Cutting a sawtooth ring of 5 triangles into fragments: lower bounds in the extended Hubbard model

The 10 sites have one orbital each, and the 15 bonds are 1–2–3–4–5, 1–5, 1–6, 1–7, 2–6, 2–8, 3–8, 3–9, 4–9, 4–10, 5–7 and 5–10. The Hamiltonian is H = −t Σ hᵢⱼ + U Σ nᵢ↑nᵢ↓ + V Σ (nᵢ − 1)(nⱼ − 1), where hᵢⱼ = Σσ (c†ᵢσ cⱼσ + h.c.) hops along a bond. Here t = 1, U = 3 and V = 0.5 on the bonds, so energies are in units of t.

We bound E₀, the lowest energy of this finite lattice model with five electrons, using interacting pieces of at most five sites.

Bounds are rounded outwards (lower ones down, upper ones up). Gaps and percentages come from the printed numbers.

From above, the best determinant found gives −9.670 and a Lanczos vector of spin 1/2 over 5400 determinants gives E₀ ≤ −9.992, with a hopping energy of −12.0. For a lower bound, put xᵢ = nᵢ − 1 and qᵢ = xᵢ²/2. Since Σxᵢ = −5, the on-site terms equal 3Σqᵢ − 7.5, and any multiple μ(Σxᵢ + 5) can be subtracted. If H is cut into pieces, E₀ is at least the sum of their lowest eigenvalues, each taken over all electron numbers N and spins S (Anderson's bound).

Start with the stars (a site and its neighbours). A piece that lies inside a larger one is dropped. Each term is shared equally among those of the five pieces that contain it. Here μ = −3, which leaves a constant of 7.5. Like pieces share a row.

piece | how many | N, S | energy ≥
−(1/2)(h₁₂ + h₁₆ + h₂₃ + h₂₆ + h₂₈ + h₃₈) + q₁ + q₂ + q₃ + (3/2)(q₆ + q₈) + x₁ + x₂ + x₃ + (3/2)(x₆ + x₈) + (1/4)(x₁x₂ + x₁x₆ + x₂x₃ + x₂x₆ + x₂x₈ + x₃x₈) | 5 | 2, 0 | −3.960

So E₀ ≥ 7.5 − 5×3.960 = −12.300. The pieces' ground states disagree: ⟨h₁₆⟩ is 0.55 in {1, 2, 3, 6, 8} but 0.91 in {1, 2, 5, 6, 7} (the symmetry-averaged trial state has 0.81), and ⟨q₁⟩ is 0.231 in {1, 2, 5, 6, 7} but 0.355 in {1, 4, 5, 7, 10} (the trial state has 0.241). Moving a little of a term to the piece where it contributes the higher energy raises the sum.

The next table tunes the shares, then adds a free-electron piece that spans the whole graph (its minimum is −Σ|one-electron levels|), and then lets overlapping pieces trade terms Sᵢ·Sⱼ, xᵢxⱼ and longer hops that cancel in the sum. Each entry has its own tuned μ.

pieces | how many | sites in each | equal | tuned | free piece | trades | gap/hopping energy | seconds
bonds | 15 | 2 | −15.924 | −15.129 | −12.336 | −12.336 | 20% | 0.3
stars | 5 | 5 | −12.276 | −11.519 | −10.928 | −10.468 | 4.0% | 0.7
connected triples | 25 | 3 | −16.320 | −14.048 | −11.320 | −10.956 | 8.0% | 0.8
triangles | 5 | 3 | −14.164 | −14.164 | −11.339 | −11.339 | 11% | 0.1
connected sets of four | 40 | 4 | −15.013 | −12.835 | −11.231 | −10.629 | 5.3% | 2.3

For the stars, the three steps remove 33%, 26% and 20% of the equal shares' gap.

Here is a whole certificate on the stars, with the shares from the column “trades” rounded. Here μ = −3.55, which leaves a constant of 10.25. Copies are images under the symmetries of H. A piece's slack is its mean in the symmetry-averaged trial state less its bound.

piece | copies | N, S | energy ≥ | slack
−0.25(h₁₂ + h₂₃) − 0.15(h₁₆ + h₃₈) + 0.27(h₁₈ + h₃₆) − 0.74(h₂₆ + h₂₈) + 0.06h₆₈ + 0.17(q₁ + q₃) + 2.66q₂ + 1.5(q₆ + q₈) + 0.23(x₁ + x₃) + 2.77x₂ + 1.76(x₆ + x₈) + 0.25(x₁x₂ + x₂x₃) − 0.04(x₁x₆ + x₃x₈) + 0.54(x₂x₆ + x₂x₈) − 0.31(S₁·S₆ + S₃·S₈) + 0.31(S₂·S₆ + S₂·S₈) | 5 | 2, 0 | −3.312 | 0.075
−0.5(h₁₂ + h₁₅ + h₂₃ + h₃₄ + h₄₅) − 0.11(h₁₆ + h₁₇ + h₂₆ + h₂₈ + h₃₈ + h₃₉ + h₄₉ + h₄,₁₀ + h₅₇ + h₅,₁₀) − 0.27(h₁₈ + h₁,₁₀ + h₂₇ + h₂₉ + h₃₆ + h₃,₁₀ + h₄₇ + h₄₈ + h₅₆ + h₅₉) − 0.06(h₆₇ + h₆₈ + h₇,₁₀ + h₈₉ + h₉,₁₀) + 0.32(x₁ + x₂ + x₃ + x₄ + x₅) + 0.03(x₆ + x₇ + x₈ + x₉ + x₁₀) | 1 | free | −4.200 | 0.144

So E₀ ≥ 10.25 − 5×3.312 − 4.200 = −10.510. The slacks of all copies add up to 0.519, which is this certificate's gap up to rounding, and 72% of that lies in the piece on {1, 2, 3, 6, 8} and its images. The best entry in the table of all the cuts gives −10.468 ≤ E₀ ≤ −9.992.